Frustrating spins 2 on a singly bridged pair of triangles

All 6 sites have spin s = 2. H = Σ J Sᵢ·Sⱼ over 7 bonds:
J = 1 on 1–2, 2–3, 4–5, 5–6
J = −1 on 3–4
J = x on 1–3, 4–6
As x rises from 0, bound the first point x* at which the ground state's total spin changes.

Bounds are rounded outwards (lower ones down, upper ones up), and the intercepts and slopes of the states' lines are rounded up. Percentages come from the printed bounds.

Write H = A + xB. For x ≤ 0, Lieb–Mattis applies to the sublattices {1,3,4,6} and {2,5}, of spins 4×2 = 8 and 2×2 = 4, so S = 4. Let E be the lowest energy with S = 4, and F that of the other 12 sectors. Certified diagonalization (<0.1 s) gives, at x = 0:
S | multiplets | energy ≥ | slope ⟨B⟩ ≤
0 | 65 | −18.163 | 2.536
1 | 180 | −19.758 | 3.542
2 | 260 | −21.146 | 4.944
3 | 295 | −22.350 | 6.420
4 | 285 | −23.417 | 7.917
5 | 240 | −20.630 | 7.942
6 | 180 | −17.457 | 7.937
7 | 120 | −13.722 | 7.958
The 5 sectors left out have energy ≥ −9.570.

Split B into solvable pieces:
  S₁·S₃ ≥ −2×(2 + 1) = −6; likewise S₄·S₆
So B ≥ −2×6 = −12. By Weyl, F ≥ −22.35 − 12x while E's state at x = 0 gives E ≤ −23.416 + 7.917x, so x* ≥ 1.066/19.917 ≥ 0.0535.

E and F are concave, so they lie above their chords and below their states' lines ⟨A⟩ + x⟨B⟩. The spin holds while one of E's lines is under F's chords, and has changed once one of F's lines is under E's chords. A coarse scan first finds the spin changed at x = 1, so start there.
x = 1: E ≥ −16.001 with line −15.999 + 0.001x, and F ≥ −20.694 (S = 0) with line −15.143 − 5.55x.
  −23.416 + 7.917x minus F's chord is −1.066 at 0 and 5.195 at 1, so x* ≥ 1×1.066/6.261 ≥ 0.17.
  −15.143 − 5.55x minus E's chord is 8.274 at 0 and −4.692 at 1, so x* ≤ 1×8.274/12.966 ≤ 0.64.
x = 0.5: E ≥ −19.482 with line −23.378 + 7.796x, and F ≥ −19.433 (S = 3) with line −22.015 + 5.168x.
  [0, 0.5] is safe: at worst, at 0.5, −19.480 < −19.433.
  −23.378 + 7.796x minus F's chord is −0.047 at 0.5 and 5.112 at 1, so x* ≥ 0.5 + 0.5×0.047/5.159 ≥ 0.504.
  −22.015 + 5.168x minus E's chord is 0.051 at 0.5 and −0.846 at 1, so x* ≤ 0.5 + 0.5×0.051/0.897 ≤ 0.529.
x = 0.54: E ≥ −19.1697 with line −23.3675 + 7.7739x, and F ≥ −19.3026 (S = 2) with line −19.9666 + 1.2298x.
  −23.3675 + 7.7739x minus F's chord is −0.04755 at 0.5 and 0.133006 at 0.54, so x* ≥ 0.5 + 0.04×0.04755/0.180556 ≥ 0.5105.
  −22.015 + 5.168x minus E's chord is 0.051 at 0.5 and −0.05458 at 0.54, so x* ≤ 0.5 + 0.04×0.051/0.10558 ≤ 0.5194.
x = 0.515: E ≥ −19.3643 with line −23.3748 + 7.7877x, and F ≥ −19.355 (S = 3) with line −21.992 + 5.1208x.
  [0.5, 0.515] is safe: at worst, at 0.515, −19.364 < −19.355.
  −23.3748 + 7.7877x minus F's chord is −0.0091345 at 0.515 and 0.133158 at 0.54, so x* ≥ 0.515 + 0.025×0.0091345/0.1422925 ≥ 0.5166.
  −21.992 + 5.1208x minus E's chord is 0.009512 at 0.515 and −0.057068 at 0.54, so x* ≤ 0.515 + 0.025×0.009512/0.06658 ≤ 0.5186.
x = 0.52: E ≥ −19.3253 with line −23.3735 + 7.7851x, and F ≥ −19.3314 (S = 3) with line −21.3135 + 3.812x.
  −23.3735 + 7.7851x minus F's chord is −0.0091735 at 0.515 and 0.006152 at 0.52, so x* ≥ 0.515 + 0.005×0.0091735/0.0153255 ≥ 0.5179.

So 0.5179 ≤ x* ≤ 0.5186. The width is 0.14% of the lower end, and Weyl's bound reached 10% of that end. To first order in x, S = 3 would cross at (−22.35 + 23.417)/(7.917 − 6.42) ≈ 0.713. Classical spins start to cant near 0.500. Further diagonalization finds a ground state with S = 3 at x = 0.52; S = 0 at x = 1 and 1.5; S = 2 at x = 2; S = 0 at x = 3, 5 and 10.